Spin conditions in density-matrix bounds: the H₆²⁺ prism at 1.6 Å, (4e, 6o)

The 6 protons form a triangular prism, whose edges all have the length 1.6 Å. H is the Coulomb Hamiltonian of 4 electrons in all 6 orbitals of STO-6G, taken as natural orbitals of the equal average of the lowest ³A₂ and ¹A₁. This finite model is defined by its integrals in double precision, and its lower bounds say nothing about the continuum.

Orbitals (C2v labels; main atomic weights):
1 (a₁): σ; H1/H2/H4/H5 1s 64%, H3/H6 1s 36%
2 (b₂): σ
3 (b₁): mixed; H1/H2/H4/H5 1s 100%
4 (a₁): mixed; H3/H6 1s 63%, H1/H2/H4/H5 1s 36%
5 (a₂): σ*
6 (b₂): σ*; H3/H6 1s 67%, H1/H2/H4/H5 1s 33%

The determinant Φ with occupations |211000⟩ and unpaired spins up lies at −1.8216 hartree. E is H's lowest triplet eigenvalue, in millihartree (mEh) from there, and −E will be called the correlation energy. How much does each way of imposing the spin tighten the lower bound, and can the bounds order the triplet and the singlet of this H?

Energy bounds are rounded outwards (lower ones down, upper ones up). The gaps and percentages that follow come from the printed numbers.

⟨H⟩ is linear in the one- and two-electron density matrices (the moments), so its minimum under conditions that every state obeys is a lower bound, here certified in interval arithmetic. The minimizing moments are called the optimum. With annihilators a, occupations n = a†a and their total N, ⟨B†B⟩ ≥ 0 for any linear combination B of monomials aa (D), a†a† (Q) or a†a (G). For aaa (T1) or a†aa (T2), the three-electron terms cancel in ⟨B†B + BB†⟩ ≥ 0. T2′ is ⟨B†B + CC†⟩ ≥ 0, where C is of type a†aa and B adds single annihilators to it.

Full CI (28 ³A₂ functions) gives a state Ψ with the leading weights |211000⟩ 0.857, |111100⟩ 0.038, |120010⟩ 0.034, |101101⟩ 0.027, |011200⟩ 0.023, |102010⟩ 0.010 and occupations 1.828, 0.996, 0.973, 0.113, 0.054, 0.036. Another triplet has practically the same energy, so an optimum may resemble a mixture of states more than Ψ. Ψ proves E ≤ −97.731 and is numerically exact, so a lower bound's gap to that is its own slack. The lowest singlet (¹A₁, led by |220000⟩ 0.817, |111010⟩ 0.036) is at most −151.586 and the lowest quintet (⁵A₂, led by |111100⟩ 0.989, |110011⟩ 0.011) is at most 35.5.

With only ⟨X(N − 4)⟩ = 0, for X = 1 or a†a, every spin is admitted, so the singlet caps the bound at −151.586. ⟨X(S_z − 1)⟩ = 0 admits every S ≥ 1. ⟨S²⟩ = 2 on spin-averaged moments admits mixtures, such as 2/3 singlet and 1/3 quintet (2/3×0 + 1/3×6 = 2). Those trial states give 2/3×(−151.586) + 1/3×35.5 ≈ −89.2, which is above E, so this mixture does no harm. One can also fix ⟨S²⟩ together with any S_z of the triplet. In the top component, S_z = 1, which is Ψ's and has 3 ↑ and 1 ↓ electrons, ⟨S₋S₊⟩ = 2 − 1×2 = 0, so ⟨XS₊⟩ = 0 as well.

Lower bounds on E, with gaps over the correlation energy:
imposed | moments | DQG | DQG+T1 | DQG+T1+T2′ | seconds | ⟨S²⟩ at DQG
no spin | 117 | −165.1 (69%) | −164.0 (68%) | −152.3 (56%) | 0.05/0.08/0.3 | 0.15
S², averaged | 117 | −131.4 (34%) | −125.0 (28%) | −111.46 (14%) | 0.04/0.07/0.2 | 2.00
S_z = 1 alone | 274 | −104.73 (7.2%) | −102.11 (4.5%) | −98.338 (0.62%) | 0.1/0.2/0.9 | 2.00
S², S_z = 0 | 274 | −130.0 (33%) | −123.0 (26%) | −110.02 (13%) | 0.1/0.2/0.8 | 2.00
S², S_z = 1, S₊ | 274 | −104.52 (6.9%) | −101.83 (4.2%) | −98.245 (0.53%) | 0.1/0.2/0.9 | 2.00

The top component closes 80% of the averaged DQG gap.

With S_z = 1 alone, the DQG optimum breaks ⟨XS₊⟩ = 0 for X = a†₃↓a₃↑.
term of XS₊ | Ψ | that optimum
a†₁↑a†₃↓a₃↑a₁↓ | −0.006 | −0.005
a†₂↑a†₃↓a₃↑a₂↓ | 0.000 | 0.002
n₃↓ − n₃↑n₃↓ | 0.024 | 0.022
a†₃↓a†₄↑a₄↓a₃↑ | −0.016 | −0.004
a†₃↓a†₅↑a₅↓a₃↑ | 0.000 | −0.007
a†₃↓a†₆↑a₆↓a₃↑ | −0.002 | −0.002
sum | 0.000 | 0.006

Even in the top component, the DQG optimum violates T1, for example on orbitals 2 [σ], 3, 4 [mixed] and 5, 6 [σ*]. Take B₁ = a₄↑a₃↑a₂↑ and B₂ = a₆↑a₅↑a₂↑ (braces are anticommutators).
rounded mean of | Ψ | DQG
{B₁†, B₁} = n₂↑n₃↑n₄↑ + (1−n₂↑)(1−n₃↑)(1−n₄↑) = 1 − n₂↑ − n₃↑ − n₄↑ + n₂↑n₃↑ + n₂↑n₄↑ + n₃↑n₄↑ | 0.025 | 0.050
{B₂†, B₂} = n₂↑n₅↑n₆↑ + (1−n₂↑)(1−n₅↑)(1−n₆↑) | 0.012 | 0.014
{B₁†, B₂} = [n₂↑ + (1−n₂↑)]a†₃↑a†₄↑a₆↑a₅↑ = a†₃↑a†₄↑a₆↑a₅↑ | 0.005 | 0.036
In the last column the cross term's size exceeds the Cauchy–Schwarz limit √(0.050×0.014) = 0.026. For B = B₁ − 2B₂, ⟨B†B + BB†⟩ = 0.050 + 4×0.014 − 4×0.036 = −0.038, against 0.053 in Ψ. Alone, this 2×2 block gives E ≥ −104.39, closing 1.9% of the gap.

There too, the DQG optimum violates T2, for example on orbitals 2 [σ] and 5 [σ*]. For B = a†₂↓a₅↑a₂↑, {B†, B} = n₂↑(1−n₂↓)n₅↑ + (1−n₂↑)n₂↓(1−n₅↑) = n₂↓ − n₂↑n₂↓ + n₂↑n₅↑ − n₂↓n₅↑ has the mean 0.004 in Ψ, but −0.011 in that optimum. Alone, this inequality gives E ≥ −104.26, closing 3.8% of the gap.

With averaged moments, the DQG optimum violates T1, for example on orbitals 1 [σ] and 3, 4 [mixed]. Take B₁ = a₄↑a₃↓a₁↑ and B₂ = a₄↓a₃↑a₁↑.
rounded mean of | averaged Ψ | DQG
{B₁†, B₁} = n₁↑n₃↓n₄↑ + (1−n₁↑)(1−n₃↓)(1−n₄↑) = 1 − n₁↑ − n₃↓ − n₄↑ + n₁↑n₃↓ + n₁↑n₄↑ + n₃↓n₄↑ | 0.048 | 0.004
{B₂†, B₂} = n₁↑n₃↑n₄↓ + (1−n₁↑)(1−n₃↑)(1−n₄↓) | 0.044 | 0.002
{B₁†, B₂} = [n₁↑ + (1−n₁↑)]a†₃↓a†₄↑a₄↓a₃↑ = a†₃↓a†₄↑a₄↓a₃↑ | −0.017 | 0.035
In the last column the cross term's size exceeds the Cauchy–Schwarz limit √(0.004×0.002) = 0.003. For B = B₁ − B₂, ⟨B†B + BB†⟩ = 0.004 + 0.002 − 2×0.035 = −0.064, against 0.126 in the averaged Ψ.

The singlet is bounded with averaged moments and ⟨S²⟩ = 0. With the top component's bounds and the two trial energies, that encloses its height above the triplet.
conditions | singlet ≥ | at least | at most
DQG | −161.08 | −161.08 − (−97.731) = −63.349 | −151.586 − (−104.52) = −47.066
DQG+T1 | −158.60 | −158.60 − (−97.731) = −60.869 | −151.586 − (−101.83) = −49.756
DQG+T1+T2′ | −152.207 | −152.207 − (−97.731) = −54.476 | −151.586 − (−98.245) = −53.341
DQG proves that the singlet is the lower of the two in these orbitals, and the last rung pins the splitting to a width of 1.135, or 2.1% of the trial energies' difference.